How a potential on C3 polarizes the rest of 2-cyanopyrrole

2-Cyanopyrrole, C₅H₄N₂, is the planar ring NH–C(CN)–CH–CH–CH, numbered 1 to 5 in that order, with C6–N7 on C2. The ring atoms lie on a circle in the yz plane, with z pointing from its centre to N1 and numbers increasing from +z towards +y, and outside bonds are radial. It has N1–C2 = 1.38, C2–C3 = 1.40, C3–C4 = 1.42, C4–C5 = 1.39, C5–N1 = 1.36, C2–C6 = 1.42, C6–N7 = 1.16, N–H = 1.01 and C–H = 1.09 Å. Ĥ is the Coulomb Hamiltonian of 8 π electrons (40 more are frozen) in 7 orbitals: π₁² π₂² π₃² π₄² of Hartree–Fock (RHF) in cc-pVDZ, and the 3 virtual π combinations closest to the STO-3G space. Its rounded integrals define a finite-basis problem, not the continuum one. Energies are in Eh, with totals counted from E(RHF) = −300.568 Eh. The Fock levels are π₁ −0.609 (43% on N1), π₂ −0.489, π₃ −0.376 (34% each on C3 and C4), π₄ −0.319 (34% on C2), π₅ 0.195 (21% on C3), π₆ 0.319 (42% on C4) and π₇ 0.421 (36% on C6). Percentages are uncertified weights of orbitals on atoms and, below, of vectors in excitations i → a of the RHF determinant (only the largest are listed).

ψ is the lowest of 490 ¹A′ states (in Cs), with energy E₀. Let O_b be the number of π electrons on atom b, in Löwdin-orthogonalized projections of the valence STO-3G functions. Adding −εO_a to Ĥ, where a is C3, changes ⟨O_b⟩ by εR_b to first order. Bound R_b, first when b is N7. Bounds are rounded outwards. Widths are taken from the printed bounds; other table entries, intermediate steps and diagnostics use unrounded values.

As an exception, the self-response's ratio to the uncoupled one comes from the printed numbers. Its range is rounded outwards.

R_b = 2⟨f|K⁻¹|g⟩, where K = Ĥ − E₀, and f and g are the parts of O_aψ and O_bψ orthogonal to ψ. An untimed diagonalization, then verified, supplies ψ and the gap in K ⪰ Δ for each symmetry in which f has a part:
symmetry | states | lowest state | Δ | f consists of | ‖f‖ | ‖g‖ | ⟨f, g⟩
¹A′ | 489 | 35% π₃ → π₅ | 0.290 | 24% π₃ → π₅ and 23% π₃ → π₆ | 0.6073 | 0.5795 | −0.0174

For any x and y, with residuals r = f − Kx and s = g − Ky, J = ⟨f, y⟩ + ⟨x, s⟩ is off by ⟨r|K⁻¹|s⟩. As ‖2K⁻¹ − 1/Δ‖ ≤ 1/Δ, R_b lies in 2J + (⟨r, s⟩ ± ‖r‖‖s‖)/Δ (Barnsley–Robinson). With x = y = 0 this is (−0.01740 ± 0.6073×0.5795)/0.290 ≈ [−1.28, 1.16]. Taking x = f/ω, with f's mean excitation energy ω = 0.497, and y likewise, gives −0.1281 + (−0.004541 ± 0.1392×0.1158)/0.290 ≈ [−0.20, −0.08]. Later rows make J stationary in larger spaces: the span of O_cψ over all atoms c, or excitations of the determinant. Widths are relative to the uncertified R_b = −0.153.
x and y | dimension | ms | 2J | centre shift | ± | R_b | relative width | R_a
x = y = 0 | 0 | 2 | 0 | −0.06 | 1.214 | [−1.28, 1.16] | 1590% | [0.00, 2.55]
x ∝ f, y ∝ g | 1 | 3 | −0.128 | −0.016 | 0.056 | [−0.20, −0.08] | 78% | [1.48, 1.62]
span of all O_cψ | 6 | 3 | −0.1465 | −0.0071 | 0.0284 | [−0.182, −0.125] | 37% | [1.50, 1.62]
singles | 12 | 5 | −0.137 | −0.022 | 0.453 | [−0.62, 0.30] | 601% | [1.28, 2.36]
up to doubles | 90 | 5 | −0.146 | −0.013 | 0.374 | [−0.54, 0.22] | 497% | [1.36, 2.21]
up to triples | 254 | 6 | −0.1525 | −0.0013 | 0.0252 | [−0.179, −0.128] | 33% | [1.544, 1.611]
up to quadruples | 419 | 11 | −0.153 | 0.0008 | 0.0107 | [−0.164, −0.141] | 15% | [1.550, 1.576]
up to quintuples | 479 | 13 | −0.152868 | −0.000002 | 0.000203 | [−0.15308, −0.15266] | 0.27% | [1.55383, 1.55439]

The 6 vectors made from the correlated ψ give an interval 13 times narrower than the 90 excitations of the determinant.

For all atoms, beside the uncertified sum over uncoupled RHF orbitals:
b | bonds from C3 | ⟨f, g⟩ | uncoupled | x ∝ f, y ∝ g | span of all O_cψ | up to quintuples | first of all the trial spaces to fix the sign
C3 | 0 | 0.3689 | 1.491 | [1.48, 1.62] | [1.50, 1.62] | [1.55383, 1.55439] | x ∝ f, y ∝ g
C2 | 1 | −0.1901 | −0.746 | [−0.86, −0.67] | [−0.85, −0.70] | [−0.77251, −0.77173] | x ∝ f, y ∝ g
C4 | 1 | −0.1483 | −0.437 | [−0.65, −0.53] | [−0.634, −0.536] | [−0.58875, −0.58817] | x ∝ f, y ∝ g
N1 | 2 | −0.0198 | −0.191 | [−0.22, −0.06] | [−0.22, −0.07] | [−0.1496, −0.1483] | x ∝ f, y ∝ g
C5 | 2 | 0.0053 | 0.017 | [0.00, 0.15] | [0.02, 0.15] | [0.09097, 0.09170] | span of all O_cψ
C6 | 2 | 0.0014 | −0.004 | [−0.025, 0.058] | [−0.015, 0.051] | [0.01681, 0.01714] | up to quadruples
N7 | 3 | −0.0174 | −0.129 | [−0.20, −0.08] | [−0.182, −0.125] | [−0.15308, −0.15266] | x ∝ f, y ∝ g

Alternation of the sign with the number of bonds provably fails at N1. The uncoupled estimate has the wrong sign at C6. By the best bounds on R_a, the self-response is 1.04 to 1.05 times the uncoupled one.